Temple's bound with a proved gap for a C₈H₄ hydrocarbon with two triangles and one hexagon in the Hubbard model

The molecule is C₈H₄, with the SMILES C1=C2C=CC3=CC3=C12. Its eight carbons, numbered in that order, have one π orbital each, and the 10 bonds are 1–2–…–8, 1–8, 2–8 and 5–7. The Hamiltonian is H = −t Σ hᵢⱼ + U Σ nᵢ↑nᵢ↓, where hᵢⱼ = Σσ (c†ᵢσ cⱼσ + h.c.) hops along a bond. Here t = 1 and U = 0.5, so energies are in units of t.

With eight π electrons and total spin 0, this finite lattice model has 1,764 multiplets, with energies E₀ ≤ E₁ ≤ …. We bound E₀ from both sides, using only products of the Hamiltonian with vectors.

Bounds are rounded outwards: lower ones (including Temple's ρ) down, and upper ones (the mean energies) up. Differences and percentages come from the printed numbers.

Temple's inequality says that a state with mean energy m and variance σ² gives E₀ ≥ m − σ²/(ρ − m), provided that m < ρ ≤ E₁. It follows from ⟨(H − E₀)(H − ρ)⟩ ≥ 0. A Ritz value for E₁ is an upper bound, so it can't serve as ρ. But the repulsion is positive, so no level Eⱼ falls as U grows, and at U = 0 all are known. The Hückel levels are −2.5962, −1.8794, −1.1826, 0.3473, 0.5157, 1.2631, 1.5321 and 2. Listing their occupations from the lowest up, the free singlets begin:

level | occupations | energy
E₀ | 2222 | −10.6218
E₁ | 22211 | −10.4534
E₂ | 22202 | −10.2850
E₃ | 222101 | −9.7060
E₄ | 222011 | −9.5376
E₅ | 2221001 | −9.4370
E₆ | 2220101 | −9.2686

The free E₁ gives ρ = −10.454, but at U = 0.5 the best trial state has m = −9.629419, which is above it. So start from E₆ ≥ −9.269 and raise U in steps, with the start and the steps planned from the numerical low spectrum up to the final U. Eⱼ ≥ x means that at most j levels lie below x, so finding i of them in a window under x leaves at most j − i below the window, there and at all larger U. Residuals verify each value to 10⁻⁴ (0.03 s in all, without the planning).

U | known | eigenvalues found below that | conclusion
0.05 | E₆ ≥ −9.269 | −9.3312 | E₅ ≥ −9.332
0.1 | E₅ ≥ −9.332 | −9.3365 | E₄ ≥ −9.337
0.15 | E₄ ≥ −9.337 | −9.3881 | E₃ ≥ −9.389
0.45 | E₃ ≥ −9.389 | −9.3976 | E₂ ≥ −9.398
0.5 | E₂ ≥ −9.398 | −9.4427 | E₁ ≥ −9.443

So ρ = −9.443 is valid at U = 0.5, whereas such a chain from E₃ or E₄ is estimated to end near −9.84 or −9.74. The trial states are Lanczos vectors grown from the free ground singlet, which has Σ⟨nᵢ↑nᵢ↓⟩ = 2×0.2133 + 2×0.2184 + 2×0.4423 + 2×0.1646 = 2.0772, and so m ≈ −10.6218 + 0.5×2.0772. The tridiagonal matrix begins with −9.58, −4.23, −4.54, −2.64, −0.73 on its diagonal and 0.41, 2.15, 2.70, 4.40 beside it. Lehmann's bound is Temple's for the vector of the same Krylov space that makes it highest. Widths are shares of the 0.0464 that m gains in all.

Lanczos steps | m ≥ E₀ | σ² | ρ − m | Temple | width | Lehmann | width
0 | −9.583 | 0.171 | 0.140 | −10.81 | 2644% | −10.81 | 2644%
1 | −9.614 | 0.0273 | 0.171 | −9.78 | 358% | −9.76 | 315%
2 | −9.621 | 0.0111 | 0.178 | −9.684 | 136% | −9.664 | 93%
3 | −9.6234 | 0.00771 | 0.1804 | −9.667 | 94% | −9.644 | 44%
4 | −9.624 | 0.00562 | 0.181 | −9.656 | 69% | −9.637 | 28%
6 | −9.6272 | 0.00566 | 0.1842 | −9.658 | 66% | −9.6329 | 12%
8 | −9.6288 | 0.00242 | 0.1858 | −9.642 | 28% | −9.6315 | 5.8%
10 | −9.62929 | 0.000493 | 0.18629 | −9.6320 | 5.8% | −9.63027 | 2.1%
12 | −9.629394 | 0.00010 | 0.186394 | −9.62994 | 1.2% | −9.62965 | 0.55%
15 | −9.629419 | 0.0000126 | 0.186419 | −9.629487 | 0.15% | −9.629452 | 0.071%

Taking E₀ ≈ −9.629419, after one step the upper bound is off by 0.015 and Temple's by 0.15. The inequality allows the admixed states to sit at ρ, 0.186 above E₀, while their typical excitation energy σ²/(m − E₀) is 0.0273/0.015 ≈ 1.8. Temple's last bound is −9.629487, and Lehmann's best gives −9.629452 ≤ E₀ ≤ −9.629419. This singlet is nondegenerate, with the next at least 0.186419 higher.